Half molecule, half atom: a lower bound for (p, p, π⁻)

With rounded mass ratios and Coulomb forces alone, (p, p, π⁻) has masses 6.7, 6.7 and 1 and charges 1, 1 and −1. In the 3D continuum (ħ = 1),
H = 5p₁²/67 + 5p₂²/67 + p₃²/2 + 1/r₁₂ − 1/r₁₃ − 1/r₂₃.
E is the bottom of the spectrum at zero total momentum, with no exchange symmetry imposed.

Final and intermediate bounds are rounded outwards (lower ones down, upper ones up), with their coefficients and those of P rounded in the safe direction. Gaps come from the printed bounds.

1. The split. H is the sum of a molecule with 1 and 2 fixed and an atom with 3 fixed, so E is at least the sum of their lowest energies:
H′ = p₃²/2 + 0.86(1.05/r₁₂ − 1/r₁₃ − 1/r₂₃),
H″ = 5p₁²/67 + 5p₂²/67 + 0.097/r₁₂ − 0.14/r₁₃ − 0.14/r₂₃.
By scaling, H′ is at least 0.86² times the least value of ε + 1.05/R, where ε is the lowest level of h = −∇²/2 − 1/r₁ − 1/r₂ with centres R apart.

2. The molecule at a few distances. Put ξ = (r₁ + r₂)/R, η = (r₂ − r₁)/R, x = η² and ψ = (ξ + c)^σ·e^(−pξ)P(x), with σ = 2R/(2p) − 1. Then hψ/ψ + 2p²/R² = (GP/P − f)/(2r₁r₂), where y = 1/(ξ + c),
f = σ[2pc + σ + 1 − 2(p(c² − 1) + cσ)y + (σ − 1)(c² − 1)y²] and GP = (1 − x)(p²P − 2P′ − 4xP″) + 4xP′.
By Barta's inequality, P > 0 and GP ≥ P·max f prove that h is at least −2p²/R². P comes from the power series, and a polynomial is nonnegative on [0, 1] if its coefficients' running sums are.
R = 1.5, p = 1.19: σ = 3/2.38 − 1 ≈ 0.26050, and c = 0.9 gives f ≤ 0.887 − 0.004y + 0.037y² ≤ 0.896 for 0 < y ≤ 1/1.9. P = 1 + 0.26x + 0.02x² has GP − 0.896P = 0.0001 + 0.039126x + 0.042216x² − 0.028322x³ ≥ 0. So R²ε ≥ −2.8322.
R = 3.3, p = 2.2: σ = 6.6/4.4 − 1 = 0.5, and c = 0.9 gives f ≤ 2.73 − 0.032y + 0.048y² ≤ 2.73 for 0 < y ≤ 1/1.9. P = 1 + 1.05x + 0.3x² has GP − 2.73P = 0.01 + 0.0755x + 1.551x² − 1.452x³ ≥ 0. So R²ε ≥ −9.68.
R = 9.7, p = 5.36: σ = 19.4/10.72 − 1 ≈ 0.80970, and c = 0.928 gives f ≤ 9.521 − 0.011y + 0.022y² ≤ 9.522 for 0 < y ≤ 1/1.928. P = 1 + 9.6x + 17.7x² + 13.9x³ + 6.14x⁴ + 1.79x⁵ has GP − 9.522P = 0.0076 + 0.86336x + 1.17036x² − 1.56828x³ − 0.426776x⁴ + 54.88186x⁵ − 51.425984x⁶ ≥ 0. So R²ε ≥ −57.4592.

3. Between them. R²ε is concave, since in units of R the operator R²h is linear in R. So it lies above its chords, and for U = ε + 1.05/R:
R ≤ 0.75: the united atom gives R²ε ≥ −2R², and U ≥ −0.6.
0.75 to 1.5: R²ε ≥ 0.582 − 2.277R, so U ≥ 0.582/R² − 1.227/R ≥ −0.647, with the minimum at R ≈ 0.949.
1.5 to 3.3: R²ε ≥ 2.875 − 3.805R, so U ≥ 2.875/R² − 2.755/R ≥ −0.661, with the minimum at R ≈ 2.09.
3.3 to 9.7: R²ε ≥ 14.957 − 7.466R, so U ≥ 14.957/R² − 6.416/R ≥ −0.689, with the minimum at R ≈ 4.66.
R ≥ 9.7: ε rises with R (Lieb and Simon), so U ≥ −57.4592/9.7² ≥ −0.611.
So H′ ≥ −0.86²·0.689 ≥ −0.5096.

4. The atom. Without 0.097/r₁₂ the ground state is exp(−0.938r₁₃ − 0.938r₂₃), at −0.06566 − 0.06566 = −0.13132, and the next level is 0.049245 higher. The bare ground state has ⟨r₁₂⟩ = 35/(16·0.938) = 625/268, so by Cauchy–Schwarz 0.097/r₁₂ is at least 0.097/(625/268) times its projector. That lifts this one state and leaves the next level where it is.
H″ ≥ −0.13132 + min(0.097/(625/268), 0.049245) ≥ −0.0898. Together, E ≥ −0.5096 − 0.0898 = −0.5994.

5. Bazley's bound on the whole of H. With p₃² dropped, the bare state exp(−6.7r₁₃ − 6.7r₂₃) has ⟨r₁₂⟩ = 175/536, and the same projection gives E ≥ −6.7 + min(1/(175/536), 2.5125) = −4.1875.

6. A trial state. Any state's mean energy bounds E from above. Put r₁₂ = x + y, r₁₃ = x + z, r₂₃ = y + z, with volume r₁₂r₁₃r₂₃ dx dy dz. For the weight exp(−αx − βy − γz), let Π = αβγ. In units of 1/Π³, the overlap (the integral of 1) is 2(α + β + γ)(αβ + αγ + βγ) − 4Π, and the integral of 1/r₁₂ is 2α²β² + (α + β + γ)Π. By parts, ψ = e^(−F) has ⟨p²⟩ = ⟨∇²F⟩/2. Between two exponentials with exponents a, b and a′, b′ at a particle, its p² gives (a + b)(a′ + b′) − (ab′ + a′b)(1 − cos θ), with θ the angle there, and the integral of 1 − cos θ₁ is 4α²(β + γ). Take ψ = φ + χ, with φ = exp(−r₁₂ − 9r₁₃ − 2r₂₃) and χ = exp(−r₁₂ − 2r₁₃ − 9r₂₃).
φ² has (α, β, γ) = (20, 6, 22), Π = 2640 and overlap 2·48·692 − 4·2640 = 55872. 1/r₁₂ gives 2·120² + 126720 = 155520, 1/r₁₃ gives 2·440² + 126720 = 513920 and 1/r₂₃ gives 2·132² + 126720 = 161568.
Then p₁² gives 155520 + 9·513920 = 4780800, p₂² gives 155520 + 2·161568 = 478656 and p₃² gives 9·513920 + 2·161568 = 4948416. The kinetic energy is (5/67)·4780800 + (5/67)·478656 + (1/2)·4948416 = 192069216/67 and the net attraction is −155520 + 513920 + 161568 = 519968.
φχ has (α, β, γ) = (13, 13, 22), Π = 3718 and overlap 2·48·741 − 4·3718 = 56264. 1/r₁₂ gives 2·169² + 178464 = 235586, 1/r₁₃ gives 2·286² + 178464 = 342056 and 1/r₂₃ gives 2·286² + 178464 = 342056. The three 1 − cos θ give 23660, 23660 and 50336.
Then p₁² gives 30·56264 − 11·23660 = 1427660, p₂² gives 30·56264 − 11·23660 = 1427660 and p₃² gives 121·56264 − 85·50336 = 2529384. The kinetic energy is (5/67)·1427660 + (5/67)·1427660 + (1/2)·2529384 = 99010964/67 and the net attraction is −235586 + 342056 + 342056 = 448526.
χ² mirrors φ², so φχ counts with the relative weight (120/169)³ ≈ 0.3580005. The sums are about 76014.5 for the norm, 3395750 for the kinetic energy and 680541 for the attraction.
Multiplying the exponents by λ gives ⟨H⟩ ≤ 44.673λ² − 8.9527λ. At λ ≈ 0.1002, E ≤ −8.9527²/(4·44.673) ≤ −0.4485.

Result: −0.5994 ≤ E ≤ −0.4485. Relative to the trial state's total binding, 0.4485, the gaps are 33.6% (molecule plus atom) and 834% (Bazley). A large basis gives −0.4746 (uncertified), 0.1248 above the lower bound and 0.0261 below the upper.